Staging in an intercalation compound, with V₄, V₅, V₆, V₇ and μ

Each gallery of an infinite layered host is empty or full, n = 0 or 1, and full galleries must be at least 4 apart. The energy is the sum over i of w = V₄nᵢ₋₄nᵢ + V₅nᵢ₋₅nᵢ + V₆nᵢ₋₆nᵢ + V₇nᵢ₋₇nᵢ − μnᵢ. Bound the least energy per gallery, E₀, over all sequences, for (V₄, V₅, V₆, V₇, μ) = (−1, 1, −1, −1, 4), (1, −1, 1, −2, 9) and (1, 4, 1, −2, 5).

A sequence is a walk v → v′ on 14 states, the last seven symbols, and w(x) is the cost of appending x, with × if that is forbidden. For any function u, u(v′) − u(v) telescopes, so E₀ ≥ min [w + u(v′) − u(v)] over all steps. Any cycle's mean cost is an upper bound, and the best u reaches the minimum mean cycle.

For (−1, 1, −1, −1, 4), no step is cheaper than appending 1 to 0001000, so E₀ ≥ −1 − 4 = −5. Howard's policy iteration chooses one step p from each state, at first the cheapest. It keeps the best cycle, reroutes the states that miss it, and solves u(v) = w − (cycle mean) + u(v′) along p. The next round takes the steps of least w + u(v′). The table gives each round's p, after rerouting, and its u.

v | w(0) | w(1) | p₁ | u₁ | p₂ | u₂
0000000 | 0 | −4 | 1 | 1 | 1 | 1
0000001 | 0 | × | 0 | 15/4 | 0 | 15/4
0000010 | 0 | × | 0 | 5/2 | 0 | 5/2
0000100 | 0 | × | 0 | 5/4 | 0 | 5/4
0001000 | 0 | −5 | 1 | 0 | 1 | 0
0010000 | 0 | −3 | 1 | 2 | 0 | 5/4
0010001 | 0 | × | 0 | 15/4 | 0 | 15/4
0100000 | 0 | −5 | 1 | 0 | 1 | 0
0100001 | 0 | × | 0 | 15/4 | 0 | 15/4
0100010 | 0 | × | 0 | 5/2 | 0 | 5/2
1000000 | 0 | −5 | 1 | 0 | 1 | 0
1000001 | 0 | × | 0 | 15/4 | 0 | 15/4
1000010 | 0 | × | 0 | 5/2 | 0 | 5/2
1000100 | 0 | × | 0 | 5/4 | 0 | 5/4

Gaps are relative to the full range of the energy per gallery, from the minimum to the maximum mean cycle, 5/4.
Round 1: repeating (1000) gives E₀ ≤ −5/4. The worst step, 0010000 → 0100000, gives E₀ ≥ −2, a gap of 60%.
Round 2: repeating (1000) gives E₀ ≤ −5/4. Take u = u₂. Then no excess Δ = w + u(v′) − u(v) + 5/4 is negative:

v | u | Δ(0) | Δ(1)
0000000 | 1 | 5/4 | 0
0000001 | 15/4 | 0 | ×
0000010 | 5/2 | 0 | ×
0000100 | 5/4 | 0 | ×
0001000 | 0 | 5/2 | 0
0010000 | 5/4 | 0 | 3/4
0010001 | 15/4 | 0 | ×
0100000 | 0 | 5/4 | 0
0100001 | 15/4 | 0 | ×
0100010 | 5/2 | 0 | ×
1000000 | 0 | 9/4 | 0
1000001 | 15/4 | 0 | ×
1000010 | 5/2 | 0 | ×
1000100 | 5/4 | 0 | ×

Δ vanishes along 0010001 → 0100010 → 1000100 → 0001000 → 0010001, which repeats (0001), which is stage 4, so E₀ = (V₄ − μ)/4 = −5/4. No other cycle ties. A cheapest fault, …(0001) 0000010001 (0001)…, pays 5/2 on 0001000 → 0010000. Now vary μ alone. As E₀ is concave, certificates at the crossings and limits (not shown) prove the whole table.

a ground state | E₀ | range
(0) | 0 | μ ≤ −1
(0001) | (−1 − μ)/4 | μ ≥ −1

For (1, −1, 1, −2, 9), no step is cheaper than appending 1 to 1000000, so E₀ ≥ −2 − 9 = −11.

v | w(0) | w(1) | p₁ | u₁ | p₂ | u₂
0000000 | 0 | −9 | 1 | −1 | 1 | −1
0000001 | 0 | × | 0 | 6 | 0 | 6
0000010 | 0 | × | 0 | 4 | 0 | 4
0000100 | 0 | × | 0 | 2 | 0 | 2
0001000 | 0 | −8 | 1 | 0 | 1 | 0
0010000 | 0 | −10 | 1 | −2 | 1 | −2
0010001 | 0 | × | 0 | 6 | 0 | 6
0100000 | 0 | −8 | 1 | 0 | 0 | −1
0100001 | 0 | × | 0 | 6 | 0 | 6
0100010 | 0 | × | 0 | 4 | 0 | 4
1000000 | 0 | −11 | 1 | −3 | 1 | −3
1000001 | 0 | × | 0 | 6 | 0 | 6
1000010 | 0 | × | 0 | 4 | 0 | 4
1000100 | 0 | × | 0 | 2 | 0 | 2

Gaps are relative to the full range, 2.
Round 1: repeating (1000) gives E₀ ≤ −2. The worst step, 0100000 → 1000000, gives E₀ ≥ −3, a gap of 50%.
Round 2: repeating (1000) gives E₀ ≤ −2. Take u = u₂. Then no excess Δ = w + u(v′) − u(v) + 2 is negative:

v | u | Δ(0) | Δ(1)
0000000 | −1 | 2 | 0
0000001 | 6 | 0 | ×
0000010 | 4 | 0 | ×
0000100 | 2 | 0 | ×
0001000 | 0 | 0 | 0
0010000 | −2 | 3 | 0
0010001 | 6 | 0 | ×
0100000 | −1 | 0 | 1
0100001 | 6 | 0 | ×
0100010 | 4 | 0 | ×
1000000 | −3 | 4 | 0
1000001 | 6 | 0 | ×
1000010 | 4 | 0 | ×
1000100 | 2 | 0 | ×

Δ vanishes along 0010001 → 0100010 → 1000100 → 0001000 → 0010001, which repeats (0001), which is stage 4, so E₀ = (V₄ − μ)/4 = −2. Other cycles, such as (00001), have no excess either. In all, 9 steps on 8 states lie on such cycles. The largest eigenvalue of their adjacency matrix is the root 1.1673 of x⁵ − x − 1, whose logarithm, 0.155, is the residual entropy per gallery. Now vary μ alone.

a ground state | E₀ | range
(0) | 0 | μ ≤ −2
(0000001) | (−2 − μ)/7 | −2 ≤ μ ≤ 3/2
(00001) | (−1 − μ)/5 | 3/2 ≤ μ ≤ 9
(0001) | (1 − μ)/4 | μ ≥ 9

For (1, 4, 1, −2, 5), no step is cheaper than appending 1 to 1000000, so E₀ ≥ −2 − 5 = −7.

v | w(0) | w(1) | p₁ | u₁ | p₂ | u₂
0000000 | 0 | −5 | 1 | −1 | 1 | −1
0000001 | 0 | × | 0 | 3 | 0 | 3
0000010 | 0 | × | 0 | 2 | 0 | 2
0000100 | 0 | × | 0 | 1 | 0 | 1
0001000 | 0 | −4 | 1 | 0 | 1 | 0
0010000 | 0 | −1 | 1 | 3 | 0 | −1
0010001 | 0 | × | 0 | 3 | 0 | 3
0100000 | 0 | −4 | 1 | 0 | 0 | −2
0100001 | 0 | × | 0 | 3 | 0 | 3
0100010 | 0 | × | 0 | 2 | 0 | 2
1000000 | 0 | −7 | 1 | −3 | 1 | −3
1000001 | 0 | × | 0 | 3 | 0 | 3
1000010 | 0 | × | 0 | 2 | 0 | 2
1000100 | 0 | × | 0 | 1 | 0 | 1

Gaps are relative to the full range, 1.
Round 1: repeating (1000) gives E₀ ≤ −1. A worst step, 0010000 → 0100000, gives E₀ ≥ −3, a gap of 200%.
Round 2: repeating (1000) gives E₀ ≤ −1. Take u = u₂. Then no excess Δ = w + u(v′) − u(v) + 1 is negative:

v | u | Δ(0) | Δ(1)
0000000 | −1 | 1 | 0
0000001 | 3 | 0 | ×
0000010 | 2 | 0 | ×
0000100 | 1 | 0 | ×
0001000 | 0 | 0 | 0
0010000 | −1 | 0 | 4
0010001 | 3 | 0 | ×
0100000 | −2 | 0 | 2
0100001 | 3 | 0 | ×
0100010 | 2 | 0 | ×
1000000 | −3 | 3 | 0
1000001 | 3 | 0 | ×
1000010 | 2 | 0 | ×
1000100 | 1 | 0 | ×

Δ vanishes along 0010001 → 0100010 → 1000100 → 0001000 → 0010001, which repeats (0001), which is stage 4, so E₀ = (V₄ − μ)/4 = −1. Other cycles, such as (0000001), have no excess either. In all, 11 steps on 10 states lie on such cycles. The largest eigenvalue of their adjacency matrix is the root 1.1382 of x⁷ − x³ − 1, whose logarithm, 0.129, is the residual entropy per gallery. Now vary μ alone.

a ground state | E₀ | range
(0) | 0 | μ ≤ −2
(0000001) | (−2 − μ)/7 | −2 ≤ μ ≤ 5
(0001) | (1 − μ)/4 | μ ≥ 5